Stability against breakup of a trion on a neutral donor with hole mass 2 and electron masses 10, 10 and 1 in a plane

Five point charges move in a continuous plane, with H = Σ pᵢ²/2mᵢ + Σᵢ<ⱼ qᵢqⱼ/rᵢⱼ and ħ = 1. Particles 1 to 5 have charges +1, −1, −1, +1, −1 and masses ∞, 10, 10, 2, 1. E is the bottom of the spectrum, with identical particles symmetric in space. Labels such as 12 name groups of particles. Is there a bound state, and by how much?

All bounds are rounded outwards (lower ones down, upper ones up). Percentages come from the printed numbers and, except the first trial function's, are rounded down.

By the HVZ theorem the continuum starts at the lowest breakup into two fragments. A trial energy proves binding only against lower bounds on those. A fragment with no attraction counts as 0, and a pair with attraction −g/r and ν = 1/mᵢ + 1/mⱼ has −2g²/ν. Triples are bounded below by a verified local energy (Barta) or by their pairs, and quadruples by a splitting into triples. Upper bounds come from Gaussians or from their own breakups. Rounded outwards:
12, 13: g = 1, ν = 0.1, energy −20
15: g = 1, ν = 1, energy −2
24, 34: g = 1, ν = 0.6, energy [−3.3334, −3.3333]
45: g = 1, ν = 1.5, energy [−1.3334, −1.3333]
123: [−22.5604, −22.4024], at least 12% below its pair 12
124, 134: [−20.0396, −20.0000], not shown to be below its pair 12
125, 135: [−20.0333, −20.0000], not shown to be below its pair 12
145: [−2.0811, −2.0655], at least 3.2% below its pair 15
234: [−3.9590, −3.9254], at least 17% below its pair 24
245, 345: [−3.3468, −3.3333], not shown to be below its pair 24
1234: [−28.2769, −25.9060]
1235: [−22.9904, −22.4024]
1245, 1345: [−21.4965, −21.3333]
2345: [−4.2619, −3.9254]

The breakups, up to symmetry, are:
fragments | their charges | energy
1234 + 5 | 0, −1 | [−28.2769, −25.9060]
123 + 45 | −1, 0 | [−23.8938, −23.7357]
245 + 13 | −1, 0 | [−23.3468, −23.3333]
125 + 34 | −1, 0 | [−23.3667, −23.3333]
1235 + 4 | −2, +1 | [−22.9904, −22.4024]
1245 + 3 | 0, −1 | [−21.4965, −21.3333]
124 + 35 | +1, −2 | [−20.0396, −20.0000]
234 + 15 | −1, 0 | [−5.9590, −5.9254]
2345 + 1 | −2, +1 | [−4.2619, −3.9254]
145 + 23 | +1, −2 | [−2.0811, −2.0655]
235 + 14 | −3, +2 | 0
The lowest is 1234 + 5.

A first trial function is exp(−Σ aᵢⱼrᵢⱼ²), with a₁₂ = a₁₃ = 66, a₁₅ = 0.011, a₂₄ = a₃₄ = 2.1, a₄₅ = 0.0047 and the rest zero. Its kinetic energy is Σaν ≈ (2 × 66 × 0.1 + 0.011 × 1 + 2 × 2.1 × 0.6 + 0.0047 × 1.5) ≈ 15.74. Each ⟨1/r⟩ is √(2π/Ω), where Ω is the pair's resistance in a network of conductances aᵢⱼ: Ω₁₂ = Ω₁₃ = 0.01492, Ω₁₄ = 0.2455, Ω₁₅ = 63.72, Ω₂₃ = 0.02937, Ω₂₄ = Ω₃₄ = 0.2453, Ω₂₅ = Ω₃₅ = 63.73, Ω₄₅ = 63.81. The potential energy is −2 × 20.52 + 5.059 − 0.3140 + 14.63 − 2 × 5.061 + 2 × 0.3140 − 0.3138 ≈ −31.47. The total, about −15.73, is 44% short of −28.2769.

Sums of such Gaussians, symmetrized and with every aᵢⱼ locally optimized as a random search adds terms, under a growing cap on their widths, give in ball arithmetic the upper bounds U. Margins are relative, and rounded down.
Gaussians | U | margin below −28.2769 | below −25.9060 (no proof) | seconds
1 | −20.08 | −29.0% | −22.5% | 0.08
4 | −24.64 | −12.9% | −4.89% | 0.3
12 | −25.63 | −9.37% | −1.07% | 0.9
35 | −25.8767 | −8.49% | −0.114% | 2.0
100 | −25.9064 | −8.39% | 0.00154% | 4.7
300 | −25.9083 | −8.38% | 0.00887% | 27

The best U is 0.0023 below the fragments' own upper bound, but two upper bounds prove nothing. Binding stays unproved until 1234 + 5 can be shown to lie above −25.9083. A separate splitting of H into triples gives E ≥ −29.854, so the binding energy is at most 3.95.

In the last trial state (⟨1/r⟩ is rounded so as to raise the energy, and ⟨r⟩ is uncertified):
pairs | qᵢqⱼ | ⟨1/r⟩ | ⟨r⟩ | ⟨r⟩ of the pair alone
12, 13 | −1 | 28.562 | 0.0836 | 0.0500
14 | +1 | 5.8688 | 0.297 | –
15 | −1 | 0.027484 | 57.5 | 0.500
23 | +1 | 12.109 | 0.135 | –
24, 34 | −1 | 6.3344 | 0.297 | 0.300
25, 35 | +1 | 0.027479 | 57.5 | –
45 | −1 | 0.027614 | 57.5 | 0.750